A particle in a polyiamond of eight triangles

·· ▲A ·· ▲B ·· ··
▲C ▼D ▲E ▼F ▲G ▼H

These equilateral triangles of side 1 are joined along their common edges. Bound the lowest eigenvalue λ₁ of the continuum −∇² with hard walls. Then enclose the next levels.

Bounds are rounded outwards (lower ones down, upper ones up), and the tabulated levels μ are rounded down. Gaps and ratios come from the printed bounds.

The area is 2√3, so Faber–Krahn gives λ₁ ≥ 5.244. Along the three lattice directions, chord lengths ℓ are at most (3, 2, 2) in D, E and F; (3, 2, 1) in C and G; (2, 2, 1) in A and B. Each chord costs at least π²/ℓ², |∇ψ|² is 2/3 of the three squared derivatives' sum, and no triangle, listed or not, has a smaller Σ1/ℓ² than the first, so λ₁ ≥ (2π²/3)(1/9 + 1/4 + 1/4) ≥ 4.020.

Crouzeix–Raviart functions are linear on each triangle and match only at edge midpoints. Their lowest level μ obeys μu = 16u − 4s, where s sums u over the other edges of an edge's two triangles. By Collatz–Wielandt, the largest s/u for any positive u on the 7 inner edges bounds μ from below:

edge | u | s | s/u ≤
AD | 24 | 24 + 35 = 59 | 2.459
BF | 29 | 39 + 33 = 72 | 2.483
CD | 24 | 24 + 35 = 59 | 2.459
DE | 35 | 24 + 24 + 39 = 87 | 2.486
EF | 39 | 29 + 35 + 33 = 97 | 2.488
FG | 33 | 29 + 39 + 14 = 82 | 2.485
GH | 14 | 33 | 2.358

So μ ≥ 16 − 4×97/39 = 236/39, from EF. Liu's bound 1/λ₁ ≤ 1/μ + (0.1893h)² allows for what such functions miss on triangles of side h. With h = 1 it gives λ₁ ≥ 4.972. From above, take a continuous piecewise linear ψ with these values on the lattice with h = 1/2, where dots lie on the wall:

         ·       ·
       ·   ·   ·   ·
     ·  12   ·  15   ·   ·   ·
   ·  12  18  20  17   7   ·
 ·   ·   ·   ·   ·   ·   ·

With Σψ² = 1575 and Σψψ′ = 1950 over neighbouring pairs, λ₁ ≤ 32(4725 − 1950)/(4725 + 1950) ≤ 13.31. On finer meshes, the same two methods give:

h | edges | μ | lower | upper | gap/upper | time
1/2 | 38 | 8.60 | 7.98 | 13.31 | 40% | 5 ms
1/4 | 172 | 9.54 | 9.34 | 11.00 | 15% | 9 ms
1/8 | 728 | 9.8849 | 9.83 | 10.40 | 5.5% | 20 ms
1/16 | 2992 | 10.015 | 10.00 | 10.21 | 2.1% | 0.1 s (also bounding λ₂ to λ₉)

The finest mesh also proves λ₂ ≥ ρ = 13.5. For a normalized trial state u of energy Λ < ρ and a field σ with div σ = −Λu, let η² = ∫|σ − ∇u|². Lehmann–Goerisch gives 1/λ₁ ≤ 1/Λ + ρη²/(Λ²(ρ − Λ)).

degree | triangles | η² | lower | upper Λ | gap/upper | time
2 | 32 | 0.34 | 9.0 | 10.36 | 13% | 6 ms
4 | 32 | 0.082 | 9.83 | 10.16 | 3.2% | 10 ms
2 | 72, graded | 0.0815 | 9.85 | 10.18 | 3.2% | 8 ms
4 | 112, graded | 0.00041 | 10.1012 | 10.10291 | 0.017% | 20 ms

With λ₆ ≥ 33 and five trial states of degree 4, the matrix form of the same bound gives:

level | Liu, h = 1/16 | lower | upper | upper over λ₁'s
2 | 13.54 | 13.6023 | 13.6027 | 1.35
3 | 20.85 | 21.0042 | 21.0061 | 2.08
4 | 27.01 | 27.1874 | 27.1912 | 2.69
5 | 30.20 | 30.438 | 30.456 | 3.01